A three-state model of the dipole moment μ_z of HPSe, bounded by hand

HPSe lies in the yz plane, with z pointing from P to Se and H on the +y side. It has P–H = 1.45 Å, P–Se = 2.09 Å and ∠HPSe = 101°. Take the Coulomb Hamiltonian Ĥ of 10 electrons (40 more are frozen) in 8 orbitals: 16a′² 17a′² 18a′² 6a″² 19a′² of Hartree–Fock (RHF) in cc-pVDZ, and the 3 virtual combinations closest to the STO-3G space. A is the dipole moment μ_z, Σqz over all charges q, about the centre of nuclear charge (in D).

Keep only the RHF determinant Φ and the normalized parts 6a″² → 7a″² of ĤΦ and 6a″ → 7a″ of AΦ. In that order, rounding defines a finite model. With rows separated by semicolons, the energy above Φ's, in 0.01 Eh, is
H = [0, 10, 0; 10, 43, 7; 0, 7, 29],
and A = −1.373 + 0.1B, with
B = [0, 0, 63; 0, 44, 63; 63, 63, 22].
Enclose ⟨B⟩ in the lowest eigenvector ψ of H, whose eigenvalue is E₀. Bounds are rounded outwards.

The bounds on s² and 2sΔ, and the second proof's energy U, are rounded up before they are used. Widths and the percentage come from the printed numbers.

Without its first row and column, H has Gershgorin discs that start at 43 − 7 = 36 and 29 − 7 = 22. By interlacing, its second eigenvalue is at least β = 22. The discs of B give −104 ≤ B ≤ 148. A trial vector with mean energy U and variance σ² is within an angle of ψ whose sine s obeys s² ≤ σ²/(σ² + (β − U)²). If B has mean b and variance Δ² in it, splitting ψ along and across it gives b − 2sΔ − s²(b + 104) ≤ ⟨B⟩ ≤ b + 2sΔ + s²(148 − b).

Φ itself has U = b = 0, σ² = 10² = 100 and Δ² = 63² = 3969. So s² ≤ 100/(100 + 22²) ≈ 0.172, 2sΔ ≤ 52.3, and ⟨B⟩ lies in [−71, 78].

First-order perturbation theory gives (1, −10/43, 0/29), and 20 times that rounds to v = (20, −5, 0). Then v·v = 425, Hv = (−50, −15, −35) and Bv = (0, −220, 945), so U = −925/425 ≈ −2.17647, σ² = 3950/425 − U² ≈ 4.5571, b = 1100/425 ≈ 2.588 and Δ² = 941425/425 − b² ≈ 2208. So s² ≤ 4.5571/(4.5571 + 24.176²) ≈ 0.00774, 2sΔ ≤ 8.27, and ⟨B⟩ lies in [−7, 12].

Correcting each entry but the first by its residual over H_ii − U gives (20, −5 + 25.9/45.2, 35/31.2), and 5 times that rounds to v = (100, −22, 6). Then v·v = 10520, Hv = (−220, 96, 20) and Bv = (378, −590, 5046), so U = −23992/10520 ≈ −2.280608, σ² = 58016/10520 − U² ≈ 0.31365, b = 81056/10520 ≈ 7.705 and Δ² = 25953100/10520 − b² ≈ 2408. So s² ≤ 0.31365/(0.31365 + 24.281²) ≈ 0.000532, 2sΔ ≤ 2.27, and ⟨B⟩ lies in [5.3, 10.1].

Correcting each entry but the first by its residual over H_ii − U gives (100, −22 − 45.8/45.3, 6 − 33.7/31.3), and 5 times that rounds to v = (500, −115, 25). Then v·v = 263850, Hv = (−1150, 230, −80) and Bv = (1575, −3485, 24805), so U = −603450/263850 ≈ −2.28709494, σ² = 1381800/263850 − U² ≈ 0.0062632, b = 1808400/263850 ≈ 6.854 and Δ² = 629913875/263850 − b² ≈ 2340. So s² ≤ 0.0062632/(0.0062632 + 24.287²) ≈ 1.07×10⁻⁵, 2sΔ ≤ 0.317, and ⟨B⟩ lies in [6.53, 7.18].

A second proof needs no gap. If H + λB − L is positive, its mean in ψ gives λ⟨B⟩ ≥ L − E₀ ≥ L − U, with U = −2.28709 from the last v. Each L is just under the lowest eigenvalue of H + λB, found numerically, at the best of 12 round λ of each sign. For λ = 0.001 and L = −2.28036 that matrix is [2.28036, 10, 0.063; 10, 45.32436, 7.063; 0.063, 7.063, 31.30236]. Eliminating from the last row up, exactly but shown rounded, leaves [2.280233, 9.985785; 9.985785, 43.730679], and finally 2.280233 − 9.985785²/43.730679 ≈ 6×10⁻⁶. All pivots are positive, so ⟨B⟩ ≥ (−2.28036 + 2.28709)/0.001 = 6.73.

For λ = −0.001 and L = −2.29426 that matrix is [2.29426, 10, −0.063; 10, 45.25026, 6.937; −0.063, 6.937, 31.27226]. Eliminating from the last row up, exactly but shown rounded, leaves [2.294133, 10.013975; 10.013975, 43.711453], and finally 2.294133 − 10.013975²/43.711453 ≈ 4×10⁻⁶. All pivots are positive, so ⟨B⟩ ≤ (−2.29426 + 2.28709)/(−0.001) = 7.17.

The second proof's interval is 1.5 times narrower than the first proof's best. Together they put ⟨B⟩ in [6.73, 7.17], and this model's ⟨A⟩ in [−0.7, −0.656] D. Diagonalization (uncertified) gives E₀ = −2.28723, a second eigenvalue of 26.6 against β = 22, and ⟨B⟩ = 6.951, of whose size the width is 6.3%. With all ¹A′ states of these orbitals, ⟨A⟩ would be −0.89; the bounds cover neither the truncation nor the rounding.